Building Bazley's bound for ¹A′, ³A′ and ³A″ in CHeH⁷⁺ (isosceles triangle with apex angle 120°, R = 0.8 bohr)

Two electrons move in the continuum around fixed nuclei: He and H are each a distance R from C, at an angle of 120°, where R = 0.8. In atomic units Ĥ = h₁ + h₂ + 1/r₁₂, with h = −∇²/2 − 2/r_He − 6/r_C − 1/r_H. Energies omit the nuclear repulsion, 6/0.8 + 12/0.8 + 2/1.386 ≈ 23.943. The point group is Cs, with He at (0.67, 0, 0), C at (−0.12, −0.09, 0) and H at (−0.60, 0.55, 0). In each of the sectors ¹A′ (totally symmetric), ³A′ and ³A″ (transforming like z), the levels are E₀ ≤ E₁ ≤ …, with each multiplet counted once. Which configurations carry the lower bound on E₀?

Bounds are rounded outwards (lower ones down, upper ones up). Gaps and percentages come from the printed numbers.

The states of h below −3.2 are counted by the eigenvalues above 1 of its Birman–Schwinger kernel. Expanding that in 1518 Sturmians, with a bound on the rest, shows that eigenvalue number 15 is at most 0.928, so there are only 14: 10×a′ + 4×a″. Gaussian orbitals |i⟩ approximate those, and 10×a′ + 4×a″ more, marked °, allow for correlation. Bounds on their residuals prove h ≥ Σ eᵢ|i⟩⟨i| − 3.2(1 − P), where P projects on all 28. These are the main ones used below, with their radius about the centre of charge, their mean inverse distance from each kind of centre (which shows where they sit) and their e:

orbital | √⟨r²⟩ | ⟨1/r_He⟩ | ⟨1/r_C⟩ | ⟨1/r_H⟩ | e
1a′ | 0.323 | 1.27 | 5.99 | 1.25 | −21.774
2a′ | 0.751 | 2.55 | 1.64 | 0.85 | −9.451
3a′ | 0.816 | 0.97 | 1.67 | 1.87 | −8.120
1a″ | 0.804 | 1.09 | 1.66 | 1.02 | −7.567
4a′ | 0.97 | 0.89 | 1.66 | 0.99 | −7.104
5a′ | 1.2 | 1.34 | 1.13 | 0.88 | −4.886
2a″ | 1.3 | 0.97 | 0.92 | 0.79 | −4.356
7a′ | 1.6 | 0.95 | 0.87 | 0.66 | −4.230
3a″ | 1.4 | 0.75 | 0.88 | 0.81 | −4.091
4a″ | 1.8 | 0.64 | 0.82 | 0.63 | −3.738
10a′ | 2.0 | 0.53 | 0.81 | 0.61 | −3.531
11a′° | 1.4 | 1.42 | 1.17 | 0.79 | −2.274
5a″° | 1.5 | 0.81 | 1.30 | 0.89 | −1.538
13a′° | 1.5 | 1.19 | 1.27 | 0.77 | −1.410
14a′° | 1.2 | 1.76 | 1.54 | 0.90 | −1.334
15a′° | 1.4 | 1.25 | 1.37 | 1.24 | −1.124
8a″° | 0.60 | 1.30 | 3.69 | 1.18 | 4.419
19a′° | 0.59 | 1.77 | 4.32 | 1.15 | 7.670
20a′° | 0.55 | 1.29 | 8.24 | 1.23 | 12.269

Without repulsion a configuration has its bare energy, the sum of its e. A state with an electron outside P is only known to lie above −21.774 − 3.2 = −24.974, a ceiling on every bound from these orbitals. Bazley's projection restores part of the repulsion: by Cauchy–Schwarz, 1/r₁₂ is at least the operator that is (Q r₁₂ Q)⁻¹ on a set Q of configurations and 0 elsewhere, so that replacement lowers every level. A bound is set either by an eigenvalue of the matrix inside Q or by something left outside. Q starts from the lowest configuration. Each later step adds the lowest one outside if that holds the bound down, and otherwise the one that gains most at that step. The first few give a certificate: with their bare energies D on a diagonal and a rounded matrix M ≥ Q r₁₂ Q, completing squares in D + M⁻¹ − x leaves as many negative ones as there are eigenvalues below x. That is done with the exact M⁻¹ and shown rounded, without terms under 0.0005, and rounding M and x can leave it a little below the table's row for the same configurations. The conclusions use each table's last row, and not these short certificates.

¹A′ has 20·21/2 (a′⊗a′) + 8·9/2 (a″⊗a″) = 246 configurations. From above, 128 correlated Gaussians give −39.9472, which leaves 3.6008 to recover from bare (1a′)².

added to Q | its bare energy | bound set by | E₀ ≥ | recovered
(1a′)² | −21.774 − 21.774 = −43.548 | Q's matrix | −40.812 | 76.0%
1a′ 4a′ | −21.774 − 7.104 = −28.878 | Q's matrix | −40.758 | 77.5%
1a′ 20a′° | −21.774 + 12.269 = −9.505 | Q's matrix | −40.697 | 79.2%
1a′ 2a′ | −21.774 − 9.451 = −31.225 | Q's matrix | −40.659 | 80.2%
1a′ 13a′° | −21.774 − 1.410 = −23.184 | Q's matrix | −40.638 | 80.8%
1a′ 10a′ | −21.774 − 3.531 = −25.305 | Q's matrix | −40.601 | 81.8%
1a′ 15a′° | −21.774 − 1.124 = −22.898 | Q's matrix | −40.571 | 82.7%
all 246 |  | Q's matrix | −40.232 | 92.1%

For the first three, with x = −40.702:

rows of M | rows of M⁻¹, to four decimals | diagonal of D + M⁻¹ − x
0.366  −0.081  −0.055 | 2.8580  0.3008  0.3937 | 0.0120
−0.081  0.860  −0.069 | 0.3008  1.2089  0.2211 | 13.0329
−0.055  −0.069  0.452 | 0.3937  0.2211  2.2940 | 33.4910

The quadratic form is about 33.491(v₃ + 0.012v₁ + 0.007v₂)² + 13.031(v₂ + 0.023v₁)² + 0.0005v₁². Outside Q nothing is below 1a′ 2a′ at −31.225, so E₀ ≥ −40.702, against the table's −40.697.

³A′ has 20·19/2 (a′⊗a′) + 8·7/2 (a″⊗a″) = 218 configurations. From above, 256 correlated Gaussians give −29.8672, which leaves 1.3578 to recover from bare 1a′ 2a′.

added to Q | its bare energy | bound set by | E₀ ≥ | recovered
1a′ 2a′ | −21.774 − 9.451 = −31.225 | Q's matrix | −30.034 | 87.7%
1a′ 7a′ | −21.774 − 4.230 = −26.004 | Q's matrix | −30.011 | 89.4%
1a′ 14a′° | −21.774 − 1.334 = −23.108 | Q's matrix | −29.999 | 90.3%
1a′ 11a′° | −21.774 − 2.274 = −24.048 | Q's matrix | −29.990 | 91.0%
1a′ 5a′ | −21.774 − 4.886 = −26.660 | Q's matrix | −29.977 | 91.9%
2a′ 4a′ | −9.451 − 7.104 = −16.555 | Q's matrix | −29.970 | 92.4%
1a′ 19a′° | −21.774 + 7.670 = −14.104 | Q's matrix | −29.963 | 92.9%
all 218 |  | Q's matrix | −29.890 | 98.3%

For the first three, with x = −30.001:

rows of M | rows of M⁻¹, to four decimals | diagonal of D + M⁻¹ − x
0.840  −0.171  −0.065 | 1.2322  0.1587  0.1220 | 0.0082
−0.171  1.568  −0.313 | 0.1587  0.6980  0.2150 | 4.6950
−0.065  −0.313  1.064 | 0.1220  0.2150  1.0106 | 7.9036

The quadratic form is about 7.904(v₃ + 0.015v₁ + 0.027v₂)² + 4.689(v₂ + 0.033v₁)² + 0.0012v₁². Outside Q nothing is below 1a′ 3a′ at −29.894, so E₀ ≥ −30.001, against the table's −29.999.

³A″ has 20·8 (a′⊗a″) = 160 configurations. From above, 256 correlated Gaussians give −27.9182, which leaves 1.4228 to recover from bare 1a′ 1a″.

added to Q | its bare energy | bound set by | E₀ ≥ | recovered
1a′ 1a″ | −21.774 − 7.567 = −29.341 | Q's matrix | −28.111 | 86.4%
1a′ 4a″ | −21.774 − 3.738 = −25.512 | Q's matrix | −28.075 | 89.0%
1a′ 5a″° | −21.774 − 1.538 = −23.312 | Q's matrix | −28.044 | 91.2%
1a′ 8a″° | −21.774 + 4.419 = −17.355 | Q's matrix | −28.029 | 92.2%
1a″ 4a′ | −7.567 − 7.104 = −14.671 | Q's matrix | −28.022 | 92.7%
1a′ 3a″ | −21.774 − 4.091 = −25.865 | Q's matrix | −28.015 | 93.2%
1a′ 2a″ | −21.774 − 4.356 = −26.130 | Q's matrix | −28.009 | 93.6%
all 160 |  | Q's matrix | −27.943 | 98.3%

For the first three, with x = −28.047:

rows of M | rows of M⁻¹, to four decimals | diagonal of D + M⁻¹ − x
0.814  −0.217  −0.118 | 1.3155  0.2208  0.1940 | 0.0215
−0.217  1.661  −0.419 | 0.2208  0.6934  0.2479 | 3.2284
−0.118  −0.419  1.277 | 0.1940  0.2479  0.8824 | 5.6174

The quadratic form is about 5.617(v₃ + 0.035v₁ + 0.044v₂)² + 3.217(v₂ + 0.066v₁)² + 0.0008v₁². Outside Q nothing is below 1a′ 2a″ at −26.130, so E₀ ≥ −28.047, against the table's −28.044.

Taking out of the full Q every configuration with an orbital of one symmetry lowers the bounds by:

orbitals | ¹A′ | ³A′ | ³A″
a′ | 3.316 (to bare (1a′)²) | 1.335 (to bare 1a′ 2a′) | 1.398 (to bare 1a′ 1a″)
a″ | 0.052 | 0.007 | 1.398 (to bare 1a′ 1a″)

The full bounds took 15 s. In the vector that attains each (uncertified), the slack comes from the projected repulsion and from replacing h by e. Those two parts reach from the unrounded bound up to that vector's own true energy, and so need not add up to the gap to the Gaussians' upper bound. That gap is also given relative to the ionization energy (the ion's ground energy, from a separate trial function, less this level's upper bound: −21.766 + 39.947 = 18.181 for ¹A′, −21.766 + 29.867 = 8.101 for ³A′, −21.766 + 27.918 = 6.152 for ³A″).

sector | leading weights | true − projected repulsion | ⟨h₁ + h₂⟩ − bare | gap
¹A′ | (1a′)² 0.995, 1a′ 4a′ 0.0013, 1a′ 2a′ 0.0012 | 3.5034 − 3.2232 = 0.2802 | 0.0226 | 0.2848 (1.6%)
³A′ | 1a′ 2a′ 0.993, 1a′ 7a′ 0.0019, 1a′ 5a′ 0.0011 | 1.3120 − 1.3010 = 0.0110 | 0.0137 | 0.0228 (0.28%)
³A″ | 1a′ 1a″ 0.988, 1a′ 4a″ 0.0068, 1a′ 5a″° 0.0017 | 1.3606 − 1.3450 = 0.0156 | 0.0124 | 0.0248 (0.40%)